Where are the electrons of Po⁵⁴⁺?

Po⁵⁴⁺ (zinc-like polonium) has 30 electrons and a fixed nucleus, with H = Σᵢ(−½∇ᵢ² − 84/rᵢ) + W (continuum, nonrelativistic, atomic units), where W sums 1/rᵢⱼ over 435 pairs. Let n count the electrons within R of the nucleus. Bound ⟨n⟩ in an exact ground state, of energy E, for R = 0.024, 0.085, 0.13 and 0.37 bohr.

Bounds are rounded outwards (lower ones down, upper ones up). The gap and percentages come from the printed numbers.

The Hartree–Fock determinant [Ar] 3d¹⁰ 4s² ¹S gives E ≤ −18421. So for any number t, a lower bound L on H + tn gives, in the ground state, t⟨n⟩ ≥ L − E ≥ L + 18421. Smearing the 30 electrons to Gaussians of width s lowers their repulsion, and their difference from a screening charge (charges q shaped like exp(−r²/a²)) has a positive Coulomb energy. Dropping that square gives Onsager's inequality W ≥ Σᵢu(rᵢ) − D, with u(r) = maxₛ[Σq erf(r/√(a² + s²))/r − 1/(√(2π)s)] and D = ΣΣqq′/√(π(a² + a′²)). That leaves independent electrons, whose lowest levels we add up. At t = 0, (q, a) = (1.6, 0.017), (5.9, 0.049), (16.8, 0.13), (5.6, 0.25) gives D ≤ 3064.88 (the unrounded sum of self-energies near 60.1, 283, 866, 50.0 and cross terms near 205, 231, 40.3, 805, 146, 377). At a few radii, with one term for each Gaussian and the smeared electron's self-energy last, adding the terms as rounded:

r | best s | u(r) | screened charge 84 − ru
0.01 | 0.012 | 81 + 130 + 145 + 25 − 33 = 348 | 80.5
0.02 | 0.015 | 63 + 124 + 144 + 25 − 27 = 329 | 77.4
0.05 | 0.024 | 31.5 + 95.0 + 136.8 + 24.8 − 16.6 = 271.5 | 70.4
0.1 | 0.039 | 16.0 + 57.6 + 118.0 + 23.7 − 10.2 = 205.1 | 63.5
0.2 | 0.070 | 8.0 + 29.5 + 79.3 + 20.3 − 5.7 = 131.4 | 57.7
0.5 | 0.21 | 3.20 + 11.79 + 33.46 + 10.86 − 1.90 = 57.41 | 55.3
1 | 0.46 | 1.60 + 5.89 + 16.75 + 5.56 − 0.87 = 28.93 | 55.1

Lower bounds on the filled levels of −½∇² − 84/r + u are 1s² −3195.86, 2s² −639.97, 2p⁶ −623.31, 3s² −234.49, 3p⁶ −226.60, 3d¹⁰ −211.86, 4s² −119.18, so E ≥ −15597.06 − 3064.88 ≥ −18662. That gap, 241 or 1.3% of the upper bound's size, gets divided by t, so t can't be small, while a large t distorts the atom.

The term tn is a barrier of radius R for t > 0, which bounds the count from below, and a well for t < 0, which bounds it from above. The screening is refitted each time. The table has the best t tried from a round series, and, if that gives information, a smaller and a larger one.

R | t | L | count
0.024 | 700 | −17328 | ≥ 1.5
0.024 | 1500 | −15962 | ≥ 1.6
0.024 | 3000 | −13978 | ≥ 1.4
0.024 | −500 | −19701 | ≤ 2.6
0.024 | −1000 | −20819 | ≤ 2.4
0.024 | −2000 | −23365 | ≤ 2.5
0.085 | 150 | −17223 | ≥ 7.9
0.085 | 300 | −15930 | ≥ 8.3
0.085 | 700 | −13471 | ≥ 7.0
0.085 | −100 | −19709 | ≤ 12.9
0.085 | −200 | −20837 | ≤ 12.1
0.085 | −500 | −24844 | ≤ 12.9
0.13 | 70 | −17631 | ≥ 11.2
0.13 | 150 | −16578 | ≥ 12.2
0.13 | 300 | −14835 | ≥ 11.9
0.13 | −70 | −19817 | ≤ 20.0
0.13 | −150 | −21283 | ≤ 19.1
0.13 | −300 | −24385 | ≤ 19.9
0.37 | 70 | −16663 | ≥ 25.1
0.37 | 150 | −14492 | ≥ 26.1
0.37 | 300 | −12477 | ≥ 19.8
0.37 | −1000 | −48577 | ≤ 30.2 (no information)

For the barrier of height 1500 and radius 0.024, (q, a) = (1.4, 0.019), (5.8, 0.053), (16.7, 0.13), (6, 0.26) gives D ≤ 2920.81 and, per electron, the lower bounds 1s² −2176.04, 2p⁶ −580.50, 2s² −557.33, 3s² −216.14, 3p⁶ −215.67, 3d¹⁰ −213.95, 4s² −112.66, so H + tn ≥ −13040.86 − 2920.81 ≥ −15962. Hence ⟨n⟩ ≥ (−15962 + 18421)/1500 ≥ 1.6.

For the well of depth 1000 and radius 0.024, (q, a) = (1.9, 0.017), (5.7, 0.045), (17.7, 0.13), (4.6, 0.26) gives D ≤ 3203.68 and, per electron, the lower bounds 1s² −3970.03, 2s² −676.73, 2p⁶ −675.93, 3s² −242.35, 3p⁶ −239.31, 3d¹⁰ −210.11, 4s² −122.00, so H + tn ≥ −17614.76 − 3203.68 ≥ −20819. Hence ⟨n⟩ ≤ (−20819 + 18421)/(−1000) ≤ 2.4.

Taking the best rows, and that the count lies between 0 and 30:

R | subshells with ⟨r⟩ < R | determinant's count | certified count | enclosed charge 84 − ⟨n⟩
0.024 | 1s | 2.0 | 1.6 to 2.4 | 81.6 to 82.4
0.085 | 1s 2s 2p | 10.0 | 8.3 to 12.1 | 71.9 to 75.7
0.13 | 1s 2s 2p | 15.4 | 12.2 to 19.1 | 64.9 to 71.8
0.37 | 1s 2s 2p 3s 3p 3d 4s | 29.0 | 26.1 to 30.0 | 54.0 to 57.9

The intervals span 40%, 38%, 45% and 13% of the determinant's counts. On average at most 3.9 electrons lie beyond 0.37 bohr.